Squares of differential operators for a quartic dispersion

(a) On the line, with p = −i d/dx, let H = p⁴ + (1/2)px²p − 3p² + (1/2)x⁴. Enclose E₀, the infimum of ⟨H⟩.
(b) As in (a), with H = p⁴ + px²p − 3p² + (1/2)x⁴.
(c) As in (a), with H = p⁴ + 2px²p − 3p² + (1/2)x⁴.

Bounds are rounded outwards (lower ones down, upper ones up). Gaps and percentages come from the rounded numbers as printed.

(a) H is real, so take ψ real. Products are reduced by parts: ∫fψψ′ = −½∫f′ψ², ∫fψ′ψ″ = −½∫f′ψ′² and ∫fψψ″ = ∫(½f″ψ² − fψ′²).

The squares
  ‖ψ″ − (1/4)x²ψ + (8/5)ψ‖² = ⟨p⁴ + (1/2)px²p − (16/5)p² + (1/16)x⁴ − (4/5)x² + 103/50⟩
  (7/16)‖x²ψ‖² = ⟨(7/16)x⁴⟩
  (1/5)‖ψ′ + 2xψ‖² = ⟨(1/5)p² + (4/5)x² − 2/5⟩
add up to ⟨H + 83/50⟩, so E₀ ≥ −83/50 = −1.66.

Mixing xψ′ into the squares does better:
  ‖ψ″ + (7/10)x²ψ + (27/20)xψ′ + (23/20)ψ‖² = ⟨p⁴ + (169/400)px²p − (73/20)p² + (49/100)x⁴ − (49/40)x² + 117/100⟩
  (1/100)‖x²ψ + (1/2)xψ′ − (1/2)ψ‖² = ⟨(1/400)px²p + (1/100)x⁴ − (1/40)x² + 1/200⟩
  (3/40)‖xψ′ + (2/3)ψ‖² = ⟨(3/40)px²p − 1/60⟩
  (13/20)‖ψ′ + (18/13)xψ‖² = ⟨(13/20)p² + (81/65)x² − 9/10⟩
  (1/260)‖xψ‖² = ⟨(1/260)x²⟩
These add up to ⟨H + 31/120⟩, so E₀ ≥ −31/120 > −0.259.

The state e^(−2x²/3) has ⟨p⁴⟩ = 4/3, ⟨px²p⟩ = 3/4, ⟨p²⟩ = 2/3 and ⟨x⁴⟩ = 27/64, so E₀ ≤ 4/3 + 3/8 − 2 + 27/128 = −31/384 < −0.080.

The state (1 − x²/5)e^(−2x²/5) has ⟨p⁴⟩ = 524/425, ⟨px²p⟩ = 59/68, ⟨p²⟩ = 58/85 and ⟨x⁴⟩ = 475/1088, so E₀ ≤ 524/425 + 59/136 − 174/85 + 475/2176 = −8813/54400 < −0.162.

So −0.259 ≤ E₀ ≤ −0.162, a gap of 5.3% of the height above the least value of H's Weyl symbol (1.83). Numerically (uncertified) E₀ ≈ −0.1712. On the same scale the lower bounds −1.660 and −0.259 miss it by 81% and 4.8%, and the upper bounds −0.080 and −0.162 by 5.0% and 0.50%.

(b) The squares
  ‖ψ″ − (1/2)x²ψ + (13/8)ψ‖² = ⟨p⁴ + px²p − (13/4)p² + (1/4)x⁴ − (13/8)x² + 105/64⟩
  (1/4)‖x²ψ − (1/4)ψ‖² = ⟨(1/4)x⁴ − (1/8)x² + 1/64⟩
  (1/4)‖ψ′ + (5/2)xψ‖² = ⟨(1/4)p² + (25/16)x² − 5/8⟩
  (3/16)‖xψ‖² = ⟨(3/16)x²⟩
add up to ⟨H + 33/32⟩, so E₀ ≥ −33/32 > −1.032.

Mixing xψ′ into the squares does better:
  ‖ψ″ + (7/10)x²ψ + (77/50)xψ′ + (59/50)ψ‖² = ⟨p⁴ + (2429/2500)px²p − (39/10)p² + (49/100)x⁴ − (791/500)x² + 1219/1250⟩
  (1/100)‖x²ψ + (1/5)xψ′ − (3/5)ψ‖² = ⟨(1/2500)px²p + (1/100)x⁴ − (9/500)x² + 3/625⟩
  (7/250)‖xψ′ + (1/7)ψ‖² = ⟨(7/250)px²p − 3/875⟩
  (9/10)‖ψ′ + (4/3)xψ‖² = ⟨(9/10)p² + (8/5)x² − 6/5⟩
These add up to ⟨H − 391/1750⟩, so E₀ ≥ 391/1750 > 0.223.

The state e^(−2x²/3) has ⟨p⁴⟩ = 4/3, ⟨px²p⟩ = 3/4, ⟨p²⟩ = 2/3 and ⟨x⁴⟩ = 27/64, so E₀ ≤ 4/3 + 3/4 − 2 + 27/128 = 113/384 < 0.295.

So 0.223 ≤ E₀ ≤ 0.295, a gap of 3.6% of the height above the least value of H's Weyl symbol (2.01). Numerically (uncertified) E₀ ≈ 0.2575. On the same scale the lower bounds −1.032 and 0.223 miss it by 64% and 1.7%, and the upper by 1.9%.

(c) The squares
  ‖ψ″ − (11/16)x²ψ + (13/8)ψ‖² = ⟨p⁴ + (11/8)px²p − (13/4)p² + (121/256)x⁴ − (143/64)x² + 81/64⟩
  (7/256)‖x²ψ − (2/7)ψ‖² = ⟨(7/256)x⁴ − (1/64)x² + 1/448⟩
  (5/8)‖xψ′‖² = ⟨(5/8)px²p⟩
  (1/4)‖ψ′ + 3xψ‖² = ⟨(1/4)p² + (9/4)x² − 3/4⟩
add up to ⟨H + 29/56⟩, so E₀ ≥ −29/56 > −0.518.

Mixing xψ′ into the squares does better:
  ‖ψ″ + (7/10)x²ψ + (9/5)xψ′ + (13/10)ψ‖² = ⟨p⁴ + (46/25)px²p − (22/5)p² + (49/100)x⁴ − (49/25)x² + 3/4⟩
  (1/100)‖x²ψ + 4xψ′ − ψ‖² = ⟨(4/25)px²p + (1/100)x⁴ − (7/50)x² + 1/20⟩
  (7/5)‖ψ′ + (17/14)xψ‖² = ⟨(7/5)p² + (289/140)x² − 17/10⟩
  (1/28)‖xψ‖² = ⟨(1/28)x²⟩
These add up to ⟨H − 9/10⟩, so E₀ ≥ 9/10 = 0.9.

The state e^(−2x²/3) has ⟨p⁴⟩ = 4/3, ⟨px²p⟩ = 3/4, ⟨p²⟩ = 2/3 and ⟨x⁴⟩ = 27/64, so E₀ ≤ 4/3 + 3/2 − 2 + 27/128 = 401/384 < 1.045.

So 0.900 ≤ E₀ ≤ 1.045, a gap of 6.3% of the height above the least value of H's Weyl symbol (2.29). Numerically (uncertified) E₀ ≈ 1.0365. On the same scale the lower bounds −0.518 and 0.900 miss it by 68% and 6.0%, and the upper by 0.37%.